Bounds on the charge gap of a C₁₂H₁₂ hydrocarbon with one square in the Hubbard model

The molecule is C₁₂H₁₂, with the SMILES C=CC(C=C)=CC=CC1=CC=C1. Its 12 carbons, numbered in that order, have one π orbital each, and the 12 bonds are 1–2–3–4–5, 6–7–…–12, 3–6 and 9–12. The Hamiltonian is H = −t Σ hᵢⱼ + U Σ nᵢ↑nᵢ↓, where hᵢⱼ = Σσ (c†ᵢσ cⱼσ + h.c.) hops along a bond. Here t = 1 and U = 3, so energies are in units of t.

E(N) is the lowest energy of this finite lattice model with N π electrons and any spin. We bound Δ = E(13) + E(11) − 2E(12), the model's ionization energy less its electron affinity.

Bounds are rounded outwards (lower ones down, upper ones up). Differences and percentages come from the printed numbers.

The Hückel levels are ±2.2059, ±2, ±1.3376, ±1, ±0.5870 and 0 (twice), so 12 free electrons leave an open shell, with two in the two orbitals at 0. The graph is bipartite, so particle–hole symmetry gives E(13) = E(11) + 3.

energy | N = 11 | N = 12 | N = 13 | second difference
free electrons | −14.2610 | −14.2610 | −14.2610 | 0.0000
least interaction energy | 0 | 0 | 3 | 3
best determinant found (upper bounds) | −7.642 | −6.844 | −4.642 | 1.404
Lanczos vector (upper bounds) | −8.905 | −7.927 | −5.905 | 1.044

The Lanczos vectors have spins 1/2, 0 and 1/2. To prove Δ > 0, lower bounds on E(11) and E(13) must add up to more than 2×(−7.927) = −15.854. For each N we minimize ⟨H⟩ over moments for which ⟨A†B⟩ is a positive semidefinite matrix and ⟨A†(Σnᵢ − N)⟩ = 0, averaging over the four permutations of the atoms that preserve H, and verify the dual solution in interval arithmetic. For N = 11 and 13 every multiplet has a member with total Sᶻ = ½, so that is fixed too. Rung 0 draws A and B from 1, cᵢσ, nᵢ, nᵢ↑nᵢ↓, cᵢ↑cᵢ↓ and the spins Sᵢ, and each later rung adds a family, all together with adjoints, spin-rotated images and i ↔ j.

rung | added | most moments | seconds | E(11) ≥ | E(12) ≥ | E(13) ≥ | Δ ≥ | Δ ≤
0 | – | 538 | 1.0 | −14.262 | −14.262 | −11.262 | −9.670 | 13.714
1 | nᵢ↓cᵢ↑ on the 12 atoms | 772 | 1.5 | −9.960 | −8.904 | −6.960 | −1.066 | 2.998
2 | Sᶻᵢcⱼ↑ + S⁻ᵢcⱼ↓ on the 12 bonds | 1542 | 8.1 | −9.409 | −8.339 | −6.409 | 0.036 | 1.868
3 | Sᶻᵢcₖ↑ + S⁻ᵢcₖ↓ on the 12 pairs i, k two bonds apart | 2809 | 39 | −9.221 | −8.158 | −6.221 | 0.412 | 1.506
4 | c†ᵢσ cⱼσ′ and cᵢσ cⱼσ′ on the 12 bonds | 3767 | 73 | −9.213 | −8.149 | −6.213 | 0.428 | 1.488

Rung 2 is the first to prove Δ > 0. By the last, 12 electrons are favoured over both 11 and 13 for every chemical potential between −7.927 + 9.213 = 1.286 and −6.213 + 7.927 = 1.714. The last brackets on the three energies are 0.308, 0.222 and 0.308 wide, which makes that on Δ 1.060 wide, or 102% of the trial states' |Δ|.

Rung 3 gives these bounds when it is told less about the sector.

rung 3 with | E(11) ≥ | E(12) ≥ | E(13) ≥ | Δ ≥ | Δ ≤
no condition on Sᶻ | −9.238 | −8.158 | −6.238 | 0.378 | 1.506
only ⟨Σnᵢ⟩ = N | −9.238 | −8.158 | −6.238 | 0.378 | 1.506

These are some of the last rung's uncertified moments, with the symmetry-averaged trial states' in brackets.

moment | N = 11 | N = 12 | N = 13
⟨n₁⟩ | 0.928 (0.919) | 1.000 (1.000) | 1.072 (1.081)
⟨n₂⟩ | 0.935 (0.941) | 1.000 (1.000) | 1.065 (1.059)
⟨n₃⟩ | 0.870 (0.840) | 1.000 (1.000) | 1.130 (1.160)
⟨n₆⟩ | 0.898 (0.905) | 1.000 (1.000) | 1.102 (1.095)
⟨n₇⟩ | 0.890 (0.854) | 1.000 (1.000) | 1.109 (1.146)
⟨n₈⟩ | 0.901 (0.916) | 1.000 (1.000) | 1.099 (1.083)
⟨n₉⟩ | 0.898 (0.883) | 1.000 (1.000) | 1.102 (1.117)
Σ⟨nᵢ↑nᵢ↓⟩ | 1.089 (1.214) | 1.395 (1.433) | 2.089 (2.214)

For other values of U rung 2 gives:

U | E(11) | E(12) | E(13) | Δ ≥ | trial Δ | Δ ≤
1 | [−12.188, −12.064] | [−11.812, −11.671] | [−11.188, −11.064] | −0.034 | 0.214 | 0.496
2 | [−10.606, −10.292] | [−9.857, −9.569] | [−8.606, −8.292] | −0.074 | 0.554 | 1.130
4 | [−8.498, −7.840] | [−7.158, −6.673] | [−4.498, −3.840] | 0.350 | 1.666 | 2.636
8 | [−6.402, −5.484] | [−4.396, −3.918] | [1.598, 2.516] | 3.032 | 4.868 | 5.824
16 | [−4.878, −3.888] | [−2.376, −2.073] | [11.122, 12.112] | 10.390 | 12.370 | 12.976